Casimir bounds for spins 2 on a triakis tetrahedron

All 8 sites have spin s = 2. H = Σ J Sᵢ·Sⱼ over 18 bonds:
J = 1 on the path 1–2–…–8, 1–4, 1–7, 2–4, 2–6, 2–7, 2–8, 3–6, 4–6, 4–7, 5–7, 6–8
Bound E₀, the lowest of its 390,625 energies, by splitting H into solvable pieces.

Bounds are rounded outwards (lower ones down, upper ones up). Gaps, the slack and its shares come from the printed numbers.

If H is a sum of pieces, E₀ is at least the sum of their lowest eigenvalues. S(A) sums the spins on the sites A, so S(A)² = Σ s(s+1) + 2Σ Sᵢ·Sⱼ. Two such spins of sizes a and b, coupled to c (written a ⊗ b → c), have S(A)·S(B) = [c(c+1) − a(a+1) − b(b+1)]/2. Images are under the 24 symmetries generated by (3 8)(4 7), (2 4)(5 8) and (1 3)(6 7).

Minimizing each bond, E₀ ≥ −18×2×(2 + 1) = −108. That would need S₂·S(1,3,4,6,7,8) = −6×6 = −36, below its minimum −26.

A star is a site with some of its neighbours. A linear program shares the couplings among stars:
  0.5 S₂·S(1,3,4,6,7,8) ≥ −0.5×2×(12 + 1) = −13; likewise S₄·S(1,2,3,5,6,7), S₆·S(2,3,4,5,7,8) and S₇·S(1,2,4,5,6,8)
  0.5 S₁·S(2,4,7) ≥ −0.5×2×(6 + 1) = −7; likewise S₃·S(2,4,6), S₅·S(4,6,7) and S₈·S(2,6,7)
Pairs in several pieces get their full J: 2×0.5 = 1 on 1–2, 2–4 (and pairs equivalent by symmetry). So E₀ ≥ −4×13 − 4×7 = −80. No weights do better: ⟨Sᵢ·Sⱼ⟩ = −14/3 on 1–2, 1–4, 1–7, 2–3, 2–8, 3–4, 3–6, 4–5, 5–6, 5–7, 6–8, 7–8; −4 on 2–4, 2–6, 2–7, 4–6, 4–7, 6–7 obeys all such inequalities at this energy. But it makes S(1,2,4,7)² = 24 + 2×(−3×14/3 − 3×4) = −28, below its minimum 0.

Adding triangles and tetrahedra:
  0.5 S₁·S(2,4,7) ≥ −0.5×2×(6 + 1) = −7; likewise S₃·S(2,4,6), S₅·S(4,6,7) and S₈·S(2,6,7)
  0.25 S(1,2,4,7)² ≥ 0; likewise S(2,3,4,6)², S(2,6,7,8)² and S(4,5,6,7)²
Pairs in several pieces get their full J: 2×0.5 = 1 on 1–2, 2–4 (and pairs equivalent by symmetry). Subtract the squares' s(s+1) terms, 4×6 = 24. So E₀ ≥ −4×7 − 24 = −52. Bicliques such as S(2,4)·S(1,3,6,7) gain nothing.

S(A)², S(B)² and S(A)·S(B) commute, so mixed pieces are solvable too, bonded or not:
  0.36 S(1,3,5,8)·S(2,4,6,7) + 0.126 S(1,3,5,8)² + 0.246 S(2,4,6,7)² is least at 8 ⊗ 6 → 2: 0.36×(−54) + 0.126×72 + 0.246×42 = −0.036
  0.196 S₂·S(1,3,4,6,7,8) + 0.049 S(1,3,4,6,7,8)² is least at 2 ⊗ 4 → 2: 0.196×(−10) + 0.049×20 = −0.98 [4 images]
  −0.138 S₁·S(3,5,6) + 0.046 S(3,5,6)² is least at 2 ⊗ 3 → 5: −0.138×6 + 0.046×12 = −0.276 [12 images]
  −0.08 S(1,2)·S(5,6) + 0.032 S(1,2)² + 0.032 S(5,6)² is least at 4 ⊗ 4 → 8: −0.08×16 + 0.032×20 + 0.032×20 = 0 [6 images]
Pairs in several pieces get their full J: 0.36 + 0.196 + 2×0.098 + 2×0.092 + 0.064 = 1 on 1–2; 0.252 + 2×0.098 + 2×0.092 − 0.08 − 4×0.138 = 0 on 1–3; 0.36 + 3×0.098 − 3×0.08 − 3×0.138 = 0 on 1–6; 0.492 + 2×0.196 + 2×0.098 − 0.08 = 1 on 2–4 (and pairs equivalent by symmetry). Subtract the squares' s(s+1) terms, 5.088×6 = 30.528. So E₀ ≥ −0.036 − 4×0.98 − 12×0.276 − 30.528 = −37.796.

Any state's mean energy bounds E₀ from above. A collinear state with 2, 4, 6 down frustrates 1–7, 2–4, 2–6, 4–6, 5–7, 7–8 and gives −12×4 + 6×4 = −24. In a coupled state Sᵢ acts as gᵢS(A) (projection theorem), with g = 1 at first. Joining A to B adds the energy K times the product S(A)·S(B), where K = Σ J gᵢgⱼ over the bonds between them:
  Align S(1,5) to 4: g = 1/2.
  Align S(2,6) to 4: g = 1/2, inner bonds 1×4 = 4.
  Align S(3,8) to 4: g = 1/2.
  Align S(4,7) to 4: g = 1/2, inner bonds 1×4 = 4.
  S(1,5) with S(4,7), 4 ⊗ 4 → 1: product (2 − 20 − 20)/2 = −19, K = 4×1×(1/2)×(1/2) = 1, energy −19; g scales by 1/2 and 1/2.
  S(1,4,5,7) with S(3,8), 1 ⊗ 4 → 5: product (30 − 2 − 20)/2 = 4, K = 2×1×(1/4)×(1/2) = 0.25, energy 1; g scales by (2 + 4)/30 = 1/5 and 4/5.
  S(1,3,4,5,7,8) with S(2,6), 5 ⊗ 4 → 1: product (2 − 30 − 20)/2 = −24, K = 6×1×(1/20)×(1/2) + 4×1×(2/5)×(1/2) = 0.95, energy −22.8.
So E₀ ≤ 2×4 − 19 + 1 − 22.8 = −32.8, with S = 1.

method | certified E₀ | relative gap to −35.341
18 bonds | ≥ −108.000 | 206%
+ 244 stars | ≥ −80.000 | 126%
+ 21 triangles and tetrahedra | ≥ −52.000 | 47%
+ 67 bicliques | ≥ −52.000 | 47%
23 pieces as above | ≥ −37.796 | 6.9%
best mixed pieces found (<0.1 s) | ≥ −37.783 | 6.9%
SDP, ⟨O†O⟩ ≥ 0 for O linear in the spins (4 moments, <0.1 s) | ≥ −42.001 | 19%
SDP, O quadratic (36 moments, <0.1 s) | ≥ −36.041 | 2.0%
collinear | ≤ −24.000 | 32%
coupled | ≤ −32.800 | 7.2%
matrix-product state (80 multiplets kept, S = 2, 2 s) | ≤ −35.341 | 0

Uncertified ⟨Sᵢ·Sⱼ⟩, averaged over images, in the matrix-product state (coupled state in brackets): −3.30 (−3.20) on 1–2, 0.70 (0.93) on 2–4. The last split's slack, −35.341 + 37.796 = 2.455, divides among its pieces by how far their means in that state (from unrounded correlations) exceed their minima:
piece | mean | minimum | share with images
−0.08 S(1,2)·S(5,6) + 0.032 S(1,2)² + 0.032 S(5,6)² | 0.181 | 0 | 44%
−0.138 S₁·S(3,5,6) + 0.046 S(3,5,6)² | −0.2065 | −0.276 | 34%
0.196 S₂·S(1,3,4,6,7,8) + 0.049 S(1,3,4,6,7,8)² | −0.866 | −0.98 | 19%
0.36 S(1,3,5,8)·S(2,4,6,7) + 0.126 S(1,3,5,8)² + 0.246 S(2,4,6,7)² | 0.041 | −0.036 | 3%